Replacing the long-range repulsion in an acyclic C₁₂H₁₄ non-Kekulé diradical by a short-range lower bound

The molecule is C₁₂H₁₄, with the SMILES [CH2]C=C(C=C)C(=C)C(=C)C([CH2])=C. Its 12 carbons, numbered in that order, have one π orbital each, and the 11 bonds are 1–2–3–4–5, 6–7, 8–9, 10–11, 3–6, 6–8, 8–10 and 10–12. The Hamiltonian is H = −t Σ hᵢⱼ + U Σ nᵢ↑nᵢ↓ + Σ Vᵢⱼ(nᵢ − 1)(nⱼ − 1), where hᵢⱼ = Σσ (c†ᵢσ cⱼσ + h.c.) hops along a bond. Here t = 2.4 eV and U = 8 eV. The geometry is idealized as flat, with bonds of 1.4 Å and 120° angles; 1–2–3–6, 6–3–4–5, 2–3–6–7, 3–6–8–10 and 6–8–10–11 are trans. The last sum has each pair of atoms once. At r Å apart, Vᵢⱼ is the screened form U/(2√(1 + 0.6117r²)) rounded to 0.01 eV, which at the shortest distances gives 2.70 eV at 1.40 Å, 1.87 eV at 2.42 Å and 1.66 eV at 2.80 Å.

E₀ is the lowest energy of this finite Pariser–Parr–Pople model with 12 π electrons. How much of the repulsion can a short-range model keep, while staying below it as an operator?

Bounds are rounded outwards (lower ones down, upper ones up), and the uniform repulsion W is rounded down. Errors come from the printed numbers.

Up to one-body terms the repulsion is ½Σᵢⱼ Vᵢⱼnᵢnⱼ, with Vᵢᵢ = U. Some of its rows are:
atom 1: 8.00, 2.70, 1.87, 1.66, 1.87, 1.31, 1.02, 1.16, 1.31, 0.89, 0.78, 0.78
atom 2: 2.70, 8.00, 2.70, 1.87, 1.66, 1.87, 1.31, 1.66, 1.87, 1.16, 0.98, 0.98
atom 3: 1.87, 2.70, 8.00, 2.70, 1.87, 2.70, 1.87, 1.87, 1.66, 1.31, 1.02, 1.16
atom 4: 1.66, 1.87, 2.70, 8.00, 2.70, 1.87, 1.66, 1.31, 1.16, 1.02, 0.82, 0.98
atom 5: 1.87, 1.66, 1.87, 2.70, 8.00, 1.31, 1.16, 1.02, 0.98, 0.82, 0.69, 0.78
atom 6: 1.31, 1.87, 2.70, 1.87, 1.31, 8.00, 2.70, 2.70, 1.87, 1.87, 1.31, 1.66

Put xᵢ = nᵢ − 1, so that Σxᵢ = 0; all eigenvalues below are on such neutral vectors. If V − W is positive semidefinite on them, dropping ½x·(V − W)x can only lower the energy. This is Onsager's argument, and it leaves the repulsion W and a one-body potential. The simpler model's ground state, tried in the full H, also gives an upper bound. A uniform on-site W can be as large as V's least eigenvalue, 4.603 eV, whose charge pattern is (0.06, −0.20, 0.45, −0.22, 0.06, −0.53, 0.18, 0.49, −0.15, −0.33, 0.10, 0.09). With W = 4.6 eV, the dropped term's mean in H's numerical ground state is spread over V's eigenvectors as follows.

eigenvalue v | ⟨x²⟩ along it | ½(v − 4.6)⟨x²⟩
4.603 | 0.5379 | 0.001
4.729 | 0.5159 | 0.033
4.977 | 0.4770 | 0.090
5.072 | 0.4776 | 0.113
5.486 | 0.4403 | 0.195
5.804 | 0.2399 | 0.144
6.038 | 0.2535 | 0.182
6.668 | 0.1273 | 0.132
7.646 | 0.1193 | 0.182
7.896 | 0.1307 | 0.215
11.232 | 0.0295 | 0.098

A small semidefinite program then chooses, for each of three ranges, a W that is positive semidefinite on neutral vectors and makes that mean nearly least, and V − W ⪰ 0 is checked exactly after rounding. The longest-ranged W is not shown. The table has each entry where some W isn't 0.

atom or pair | V | W on-site | W up to one bond
1 | 8.00 | 5.27 | 5.96
2 | 8.00 | 4.71 | 5.46
3 | 8.00 | 4.57 | 5.48
4 | 8.00 | 4.53 | 5.85
5 | 8.00 | 5.43 | 6.11
6 | 8.00 | 4.45 | 5.38
7 | 8.00 | 5.17 | 5.68
8 | 8.00 | 4.53 | 5.34
9 | 8.00 | 5.14 | 5.60
10 | 8.00 | 4.26 | 5.46
11 | 8.00 | 5.65 | 5.95
12 | 8.00 | 5.61 | 5.33
1–2 | 2.70 | 0 | 0.73
2–3 | 2.70 | 0 | 0.51
3–4 | 2.70 | 0 | 0.51
3–6 | 2.70 | 0 | 0.44
4–5 | 2.70 | 0 | 0.95
6–7 | 2.70 | 0 | 0.48
6–8 | 2.70 | 0 | 0.40
8–9 | 2.70 | 0 | 0.40
8–10 | 2.70 | 0 | 0.42
10–11 | 2.70 | 0 | 0.55
10–12 | 2.70 | 0 | 0.42

Each interacting model's energy is certified by Barta's inequality in Lieb's cone of spin-reflection-positive states, in about 15 s. The best determinant found, with Sᶻ = 1, gives −18.549 eV, which is 1.958 eV above the last row's upper bound. Errors are measured from that bound, as shares of this correlation energy.

W | largest eigenvalue of V − W | dropped term's mean in H's state | Σ⟨nᵢ↑nᵢ↓⟩ in the simpler model | E₀ ≥ | E₀ ≤ | lower bound's error
none (Hartree) | 11.23 | 9.087 | degenerate | −32.688 | – | 622%
uniform on-site | 6.63 | 1.385 | 1.85 | −22.002 | −20.386 | 76%
on-site | 6.29 | 0.969 | 1.78 | −21.540 | −20.437 | 53%
up to one bond | 4.63 | 0.523 | 1.74 | −21.052 | −20.485 | 28%
up to two bonds | 3.43 | 0.351 | 1.72 | −20.873 | −20.491 | 19%
all of V | 0.00 | 0.000 | 1.67 | −20.508 | −20.507 | –

Cutting V off in the fluctuations x, while keeping the one-body potential, isn't safe. Taking U alone or U and the bonds' Vᵢⱼ as W leaves least eigenvalues of −3.40 and −4.09 eV in V − W, and gives energies of about −16.750 and −20.298 eV, both above E₀.